The saturation field of a Heisenberg magnet on a graph of six sites and ten bonds

Site i has spin sᵢ and spin vector Sᵢ (ħ = 1). When −BΣᵢ Sᵢᶻ is added, the fully polarized state is a ground state exactly when B ≥ B*. Enclose B* for
  (a) H = S₁·S₂ + S₁·S₃ + S₁·S₄ + S₂·S₄ + S₂·S₅ + S₃·S₄ + S₃·S₅ + S₃·S₆ + S₄·S₅ + S₅·S₆, with all spins 1/2
  (b) H = S₁·S₂ + 2S₁·S₃ + 2S₁·S₄ + 2S₂·S₄ + 2S₂·S₅ + S₃·S₄ + S₃·S₅ + 2S₃·S₆ + S₄·S₅ + 2S₅·S₆, with all spins 1/2
  (c) H = S₁·S₂ + S₁·S₃ + S₁·S₄ + S₂·S₄ + S₂·S₅ + S₃·S₄ + S₃·S₅ + S₃·S₆ + S₄·S₅ + S₅·S₆, with spin 1/2 on sites 1, 2 and 6; 3/2 on sites 3, 4 and 5
  (d) H = S₁·S₂ + S₁·S₃ + S₁·S₄ + S₂·S₄ + S₂·S₅ + S₃·S₄ + S₃·S₅ + S₃·S₆ + S₄·S₅ + S₅·S₆, with spin 1/2 on sites 1, 2, 4 and 6; 3/2 on sites 3 and 5

Bounds are rounded outwards (lower ones down, upper ones up). Percentages come from the rounded numbers as printed.

(a) Put nᵢ = sᵢ − Sᵢᶻ ≥ 0 and let J be the couplings. Counted from the polarized state, the energy is Σ Jnᵢnⱼ + Σ (B − Σⱼ Jsⱼ)nᵢ plus the transverse exchange. With |A|² = A†A, that exchange is the cross part of W/2, where
  W = (1/4)|S₃⁺ + S₅⁺ + 4S₆⁺|² + (1/3)|3S₁⁺ + S₂⁺ + S₃⁺ + S₄⁺|² + (1/15)|2S₂⁺ + 2S₃⁺ + 5S₄⁺ + 3S₅⁺|² + (3/20)|4S₂⁺ − S₃⁺ + S₅⁺|² + (1/4)|2S₃⁺ + S₅⁺|² + (3/4)|S₅⁺|².
The rest of W is Σ κᵢSᵢ⁻Sᵢ⁺, and Sᵢ⁻Sᵢ⁺ = nᵢ(2sᵢ + 1 − nᵢ) ≤ 2sᵢnᵢ. Both W and Σ Jnᵢnⱼ are nonnegative and can be dropped. So no number of flips lowers the energy once B ≥ Σⱼ Jsⱼ + κᵢsᵢ at every site:
site | Σⱼ Jsⱼ | κᵢ | field
1 | 3/2 | 3 | 3
2 | 3/2 | 1/3 + 4/15 + 12/5 = 3 | 3
3 | 2 | 1/4 + 1/3 + 4/15 + 3/20 + 1 = 2 | 3
4 | 2 | 1/3 + 5/3 = 2 | 3
5 | 2 | 1/4 + 3/5 + 3/20 + 1/4 + 3/4 = 2 | 3
6 | 1 | 4 | 3
So B* ≤ 3.

One magnon, made by Σ uᵢSᵢ⁻, lowers the energy if B < Σ Jsᵢsⱼ(uᵢ − uⱼ)²/Σ sᵢuᵢ². With u = (−1, 1, 2, 0, −2, 0),
  B* ≥ [(5/4)·2² + (1/2)·3² + (1/2)·1² + (1/4)·4²]/[1² + 2²] = 14/5 = 2.8.

Hence 2.8 ≤ B* ≤ 3, a gap of 7.1% of the lower bound. Numerically (uncertified) B* ≈ 2.8090, so the upper bound has 96% of the slack.

(b) Now
  W = (1/5)|2S₃⁺ + 2S₅⁺ + 5S₆⁺|² + (1/4)|4S₁⁺ + S₂⁺ + 2S₃⁺ + 2S₄⁺|² + (1/8)|3S₂⁺ + 4S₄⁺ + 2S₅⁺|² + (1/120)|−5S₂⁺ + 12S₃⁺ + 2S₅⁺|² + (1/15)|4S₂⁺ + 5S₅⁺|² + (27/20)|S₂⁺|².
It is enough that B reach these fields:
site | Σⱼ Jsⱼ | κᵢ | field
1 | 5/2 | 4 | 9/2
2 | 5/2 | 1/4 + 9/8 + 5/24 + 16/15 + 27/20 = 4 | 9/2
3 | 3 | 4/5 + 1 + 6/5 = 3 | 9/2
4 | 3 | 1 + 2 = 3 | 9/2
5 | 3 | 4/5 + 1/2 + 1/30 + 5/3 = 3 | 9/2
6 | 2 | 5 | 9/2
So B* ≤ 9/2.

With u = (−3, 3, 4, 0, −4, 0),
  B* ≥ [(1/4)·6² + 7² + 3² + (3/2)·4² + (1/4)·8²]/[3² + 4²] = 4.28.

Hence 4.28 ≤ B* ≤ 4.5, a gap of 5.1% of the lower bound. Numerically B* ≈ 4.2808, so the upper bound has over 99% of the slack.

(c) Now
  W = (1/6)|S₃⁺ + S₅⁺ + 6S₆⁺|² + (1/5)|5S₁⁺ + S₂⁺ + S₃⁺ + S₄⁺|² + (1/42)|6S₂⁺ + 5S₃⁺ + 6S₄⁺ + 7S₅⁺|² + (1/455)|−32S₂⁺ + 13S₃⁺ + 3S₄⁺|² + (2/195)|3S₂⁺ + 5S₄⁺|² + (8/5)|S₂⁺|².
It is enough that B reach these fields:
site | Σⱼ Jsⱼ | κᵢ | field
1 | 7/2 | 5 | 6
2 | 7/2 | 1/5 + 6/7 + 1024/455 + 6/65 + 8/5 = 5 | 6
3 | 4 | 1/6 + 1/5 + 25/42 + 13/35 = 4/3 | 6
4 | 4 | 1/5 + 6/7 + 9/455 + 10/39 = 4/3 | 6
5 | 4 | 1/6 + 7/6 = 4/3 | 6
6 | 3 | 6 | 6
So B* ≤ 6.

With u = (−2, 2, 3, 0, −3, 0),
  B* ≥ [(1/4)·4² + (3/2)·5² + (3/2)·2² + 6·3² + (9/4)·6²]/[2² + 3·3²] = 365/62 ≥ 5.8870.

Hence 5.8870 ≤ B* ≤ 6, a gap of 1.9% of the lower bound. Numerically B* ≈ 5.8956, so the upper bound has 92% of the slack.

(d) Now
  W = (1/4)|S₃⁺ + S₅⁺ + 4S₆⁺|² + (1/5)|5S₁⁺ + S₂⁺ + S₃⁺ + S₄⁺|² + (1/45)|4S₂⁺ + 4S₃⁺ + 9S₄⁺ + 5S₅⁺|² + (5/72)|8S₂⁺ − S₃⁺ + S₅⁺|² + (1/264)|11S₃⁺ + 9S₅⁺|² + (5/33)|S₅⁺|².
It is enough that B reach these fields:
site | Σⱼ Jsⱼ | κᵢ | field
1 | 5/2 | 5 | 5
2 | 5/2 | 1/5 + 16/45 + 40/9 = 5 | 5
3 | 3 | 1/4 + 1/5 + 16/45 + 5/72 + 11/24 = 4/3 | 5
4 | 4 | 1/5 + 9/5 = 2 | 5
5 | 3 | 1/4 + 5/9 + 5/72 + 27/88 + 5/33 = 4/3 | 5
6 | 3 | 4 | 5
So B* ≤ 5.

With u = (−2, 2, 3, 0, −3, 0),
  B* ≥ [(1/4)·4² + (3/2)·5² + (1/2)·2² + 3·3² + (9/4)·6²]/[2² + 3·3²] = 303/62 ≥ 4.8870.

Hence 4.8870 ≤ B* ≤ 5, a gap of 2.3% of the lower bound. Numerically B* ≈ 4.8956, so the upper bound has 92% of the slack.